The first electron miniband of an InGaAs-based superlattice with ten layers in 25.7 nm

At zero in-plane momentum, an electron's envelope u(z) has H = −(d/dz) p (d/dz) + V, with p = (38.1/m) meV nm² for a relative mass m. These model layers repeat without end:

layer | material | d (nm) | V (meV) | m
1 | In0.52Al0.48As | 2.5 | 520 | 0.075
2 | In0.53Ga0.47As | 3.5 | 0 | 0.043
3 | In0.52Al0.48As | 2 | 520 | 0.075
4 | In0.53Ga0.47As | 4 | 0 | 0.043
5 | In0.52Al0.48As | 1.2 | 520 | 0.075
6 | In0.53Ga0.47As | 3 | 0 | 0.043
7 | In0.52Al0.48As | 3 | 520 | 0.075
8 | In0.53Ga0.47As | 2.5 | 0 | 0.043
9 | In0.52Al0.48As | 1 | 520 | 0.075
10 | In0.53Ga0.47As | 3 | 0 | 0.043

Enclose miniband 1 for all Bloch vectors, in meV.

All bounds are rounded outwards (lower ones down, upper ones up). Widths, gaps and percentages come from the printed bounds.

A free (Neumann) cut lets u jump, so it can only lower the levels. A hard (Dirichlet) one forces u = 0, and can only raise them. Neither leaves any dependence on the Bloch vector. Cutting all ten interfaces leaves boxes with levels V + p(jπ/d)², from j = 0 if free and j = 1 if hard. Here p ≈ 508, 886, 508, 886, 508, 886, 508, 886, 508, 886 and pπ²/d² ≈ 802, 714, 1253, 547, 3482, 972, 557, 1399, 5014, 972. Rounded outwards, the free levels start 0, 0 and the hard ones 547, 714.

Cutting through the middles of layers 1, 3, 5, 7 and 9 leaves five wells.

between layers | lowest free levels ≥ | lowest hard levels ≤
1 and 3 | 150.21 | 230.00
3 and 5 | 111.73, 534.67 | 229.46, 969.69
5 and 7 | 157.85 | 301.80
7 and 9 | 176.81 | 388.90
9 and 1 | 146.20 | 328.29

Sorted, these put miniband 1 in [111.73, 229.46] and miniband 2 above 146.20, which doesn't separate them.

Each level is certified by a count. A layer's solution with end values u and w gives ⟨H − E⟩ = a(u² + w²) − 2buw, where q = √(|E − V|/p), a = pq cot qd and b = pq/sin qd (hyperbolic if E < V). Adding these forms gives an exact Schur complement, a cyclic matrix in which neighbouring interfaces couple by −b (the last by +b if u is antiperiodic). So the levels below E number Σ ⌊qd/π⌋, over layers with E > V, plus that matrix's negative pivots (Wittrick–Williams).

By Floquet theory the bottom of miniband 1 is the first periodic level. At E = 133.81, with p and q unrounded in the later columns:

layer | E − V | q | qd | a | b
1 | −386.19 | 0.8719 | 2.180 | 454.39911 | 101.45950
2 | 133.81 | 0.3886 | 1.360 | 73.62672 | 352.11188
3 | −386.19 | 0.8719 | 1.744 | 470.86521 | 159.77962
4 | 133.81 | 0.3886 | 1.554 | 5.62992 | 344.37419
5 | −386.19 | 0.8719 | 1.046 | 567.59508 | 354.93612
6 | 133.81 | 0.3886 | 1.166 | 147.59735 | 374.62896
7 | −386.19 | 0.8719 | 2.616 | 447.68837 | 65.11800
8 | 133.81 | 0.3886 | 0.972 | 235.19710 | 416.98868
9 | −386.19 | 0.8719 | 0.872 | 630.64483 | 448.91913
10 | 133.81 | 0.3886 | 1.166 | 147.59735 | 374.62896

From the interface before layer 1, the diagonal is 601.99646, 528.02583, 544.49193, 476.49513, 573.22500, 715.19243, 595.28572, 682.88547, 865.84193, 778.24218 and the corner entry −374.62896. These rounded entries have pivots 602, 511, 302, 392, 271, 250, 33.2, 555, 553, 0.058, of the same signs as the exact ones, so the count is 0 + 0 = 0 and the bottom is above 133.81.

The top of miniband 1 is the first antiperiodic level. At E = 134.41:

layer | E − V | q | qd | a | b
1 | −385.59 | 0.8712 | 2.178 | 454.085 | 101.557
2 | 134.41 | 0.3895 | 1.363 | 72.693 | 352.672
3 | −385.59 | 0.8712 | 1.742 | 470.577 | 159.886
4 | 134.41 | 0.3895 | 1.558 | 4.441 | 345.128
5 | −385.59 | 0.8712 | 1.045 | 567.385 | 355.030
6 | 134.41 | 0.3895 | 1.168 | 146.863 | 375.049
7 | −385.59 | 0.8712 | 2.614 | 447.360 | 65.201
8 | 134.41 | 0.3895 | 0.974 | 234.624 | 417.303
9 | −385.59 | 0.8712 | 0.871 | 630.463 | 449.003
10 | 134.41 | 0.3895 | 1.168 | 146.863 | 375.049

From the interface before layer 1, the diagonal is 600.948, 526.778, 543.270, 475.018, 571.826, 714.248, 594.223, 681.984, 865.087, 777.326 and the corner entry 375.049. These rounded entries have pivots 601, 510, 299, 390, 266, 241, 9.4, 231, 111, −138, of the same signs as the exact ones, so the count is 0 + 1 = 1 and the top is below 134.41.

Bisecting on the same count gives the levels for each choice of cut:

cut at | bottom ≥ | top ≤ | excess over the last row's width | time
every interface | 0 | 547 | 9.2×10⁴% | –
every barrier | 111.73 | 229.46 | 2.0×10⁴% | 0.4 s
middle of layer 1 only | 133.03 | 135.29 | 282% | 0.2 s on average
middle of layer 2 only | 130.46 | 139.07 | 1357% | –
middle of layer 3 only | 126.8 | 150.5 | 3910% | –
middle of layer 4 only | 127.1 | 164.0 | 6144% | –
middle of layer 5 only | 121.2 | 160.2 | 6499% | –
middle of layer 6 only | 123.0 | 148.6 | 4232% | –
middle of layer 7 only | 132.69 | 135.69 | 408% | –
middle of layer 8 only | 133.729 | 134.421 | 17% | –
middle of layer 9 only | 133.729 | 134.405 | 14% | –
middle of layer 10 only | 133.805 | 134.471 | 13% | –
no cut | 133.810 | 134.401 | – | 0.1 s

The free cut in layer 5 loses about 13 at the bottom. Adding γu² just after it and subtracting γu² just before it changes nothing in the uncut crystal, but makes the bound 128.437 at γ = −65, 133.809 at γ = −130 and 84.539 at γ = −260 meV nm. These γ are chosen from the uncut crystal's edge state, as about half, once and twice its p(du/dz)/u ≈ −130 there.

With no cut, the bottom is also at most 133.811 and the top at least 134.400, so the width lies in [0.589, 0.591]. Miniband 2 starts in [164.492, 164.493], so the gap above lies in [30.091, 30.093].